Testing twelve moments of four fermion modes

The c are fermion operators, and n = c†c. Does any state have these means?
  (a) ⟨n₂⟩ = 0.3, ⟨n₄⟩ = 0.84, ⟨n₁n₂⟩ = 0.1, ⟨n₁n₄⟩ = 0.66, ⟨n₂n₃⟩ = 0.16, ⟨n₂n₄⟩ = 0.24, ⟨n₃n₄⟩ = 0.64, ⟨c†₂c₄⟩ = −0.42, ⟨n₂c†₁c₃⟩ = −0.4, ⟨n₃c†₂c₄⟩ = 0.18, ⟨n₄c†₁c₃⟩ = 0.02, ⟨c†₁c†₄c₃c₂⟩ = −0.04
  (b) ⟨n₂⟩ = 0.8, ⟨n₄⟩ = 0.15, ⟨n₁n₂⟩ = 0.45, ⟨n₁n₄⟩ = 0.05, ⟨n₂n₃⟩ = 0.1, ⟨n₂n₄⟩ = 0.05, ⟨n₃n₄⟩ = 0.05, ⟨c†₂c₄⟩ = 0.05, ⟨n₂c†₁c₃⟩ = −0.1, ⟨n₃c†₂c₄⟩ = −0.1, ⟨n₄c†₁c₃⟩ = 0.15, ⟨c†₁c†₄c₃c₂⟩ = −0.2
  (c) ⟨n₂⟩ = 0.55, ⟨n₄⟩ = 0.5, ⟨n₁n₂⟩ = 0.05, ⟨n₁n₄⟩ = 0, ⟨n₂n₃⟩ = 0.45, ⟨n₂n₄⟩ = 0.05, ⟨n₃n₄⟩ = 0.45, ⟨c†₂c₄⟩ = −0.45, ⟨n₂c†₁c₃⟩ = 0.15, ⟨n₃c†₂c₄⟩ = −0.45, ⟨n₄c†₁c₃⟩ = 0, ⟨c†₁c†₄c₃c₂⟩ = 0
  (d) ⟨n₂⟩ = 0.28, ⟨n₄⟩ = 0.72, ⟨n₁n₂⟩ = 0.18, ⟨n₁n₄⟩ = 0.32, ⟨n₂n₃⟩ = 0.02, ⟨n₂n₄⟩ = 0.08, ⟨n₃n₄⟩ = 0.32, ⟨c†₂c₄⟩ = 0.16, ⟨n₂c†₁c₃⟩ = −0.06, ⟨n₃c†₂c₄⟩ = −0.08, ⟨n₄c†₁c₃⟩ = 0.32, ⟨c†₁c†₄c₃c₂⟩ = 0.08

(a) For A = x₁·c†₂c₄c₁ + x₂·c†₂c₄c₃ + x₃·n₄c₃ with real x, every state has ⟨A†A + AA†⟩ = xᵀMx ≥ 0 (the T2 condition). Here Mᵢⱼ is the real part of ⟨Oᵢ†Oⱼ + OⱼOᵢ†⟩, for the operators O in A. The given means are real, so the adjoint of each operator has the same mean:
  M₁₁ = ⟨n₂⟩ − ⟨n₁n₂⟩ + ⟨n₁n₄⟩ − ⟨n₂n₄⟩; M₁₂ = −⟨n₂c†₁c₃⟩ + ⟨n₄c†₁c₃⟩; M₁₃ = ⟨c†₁c†₄c₃c₂⟩
  M₂₂ = ⟨n₂⟩ − ⟨n₂n₃⟩ − ⟨n₂n₄⟩ + ⟨n₃n₄⟩; M₂₃ = ⟨c†₂c₄⟩ − ⟨n₃c†₂c₄⟩
  M₃₃ = ⟨n₄⟩
With the given numbers, M = [[0.62, 0.42, −0.04], [0.42, 0.54, −0.6], [−0.04, −0.6, 0.84]]. No principal 2 × 2 minor is negative. Completing squares,
  50xᵀMx = (1/3)(7x₁ + 9x₂ − 10x₃)² + (4/33)(11x₁ + 16x₃)² − (246/11)x₃².

The squared forms are independent, so a negative coefficient makes xᵀMx negative for some x, and no state has these means. For example, A = −n₄c₃ + c†₂c₄c₁ − 2c†₂c₄c₃ demands 5⟨n₂⟩ + ⟨n₄⟩ + 4⟨c†₂c₄⟩ − ⟨n₁n₂⟩ + ⟨n₁n₄⟩ − 4⟨n₂n₃⟩ − 5⟨n₂n₄⟩ + 4⟨n₃n₄⟩ + 4⟨n₂c†₁c₃⟩ − 4⟨n₃c†₂c₄⟩ − 4⟨n₄c†₁c₃⟩ − 2⟨c†₁c†₄c₃c₂⟩ ≥ 0, but 5·0.3 + 0.84 + 4·(−0.42) − 0.1 + 0.66 − 4·0.16 − 5·0.24 + 4·0.64 + 4·(−0.4) − 4·0.18 − 4·0.02 − 2·(−0.04) = −0.38.

(b) With the given numbers, M = [[0.35, 0.25, −0.2], [0.25, 0.7, 0.15], [−0.2, 0.15, 0.15]]. Completing squares,
  20xᵀMx = (1/3)(−4x₁ + 3x₂ + 3x₃)² + (1/15)(5x₁ + 27x₂)² − (188/5)x₂².

No state has these means: A = 2n₄c₃ + c†₂c₄c₁ − c†₂c₄c₃ demands 2⟨n₂⟩ + 4⟨n₄⟩ − 4⟨c†₂c₄⟩ − ⟨n₁n₂⟩ + ⟨n₁n₄⟩ − ⟨n₂n₃⟩ − 2⟨n₂n₄⟩ + ⟨n₃n₄⟩ + 2⟨n₂c†₁c₃⟩ + 4⟨n₃c†₂c₄⟩ − 2⟨n₄c†₁c₃⟩ + 4⟨c†₁c†₄c₃c₂⟩ ≥ 0, but 2·0.8 + 4·0.15 − 4·0.05 − 0.45 + 0.05 − 0.1 − 2·0.05 + 0.05 + 2·(−0.1) + 4·(−0.1) − 2·0.15 + 4·(−0.2) = −0.25.

(c) With the given numbers, M = [[0.45, −0.15, 0], [−0.15, 0.5, 0], [0, 0, 0.5]]. Completing squares,
  20xᵀMx = 10x₃² + (3x₁ − x₂)² + 9x₂².

No square has a negative coefficient, which proves nothing by itself. But the means are those of −|1100⟩ + 3|0110⟩ + |0101⟩ + 3|0011⟩ (created in the order of the modes), of squared norm 20.

(d) With the given numbers, M = [[0.34, 0.38, 0.08], [0.38, 0.5, 0.24], [0.08, 0.24, 0.72]]. Completing squares,
  50xᵀMx = (4/9)(x₁ + 3x₂ + 9x₃)² + (1/189)(53x₁ + 63x₂)² + (320/189)x₁².

The means pass, and are those of 3|1100⟩ − 2|1010⟩ + 4|1001⟩ + |0110⟩ + 2|0101⟩ + 4|0011⟩, of squared norm 50.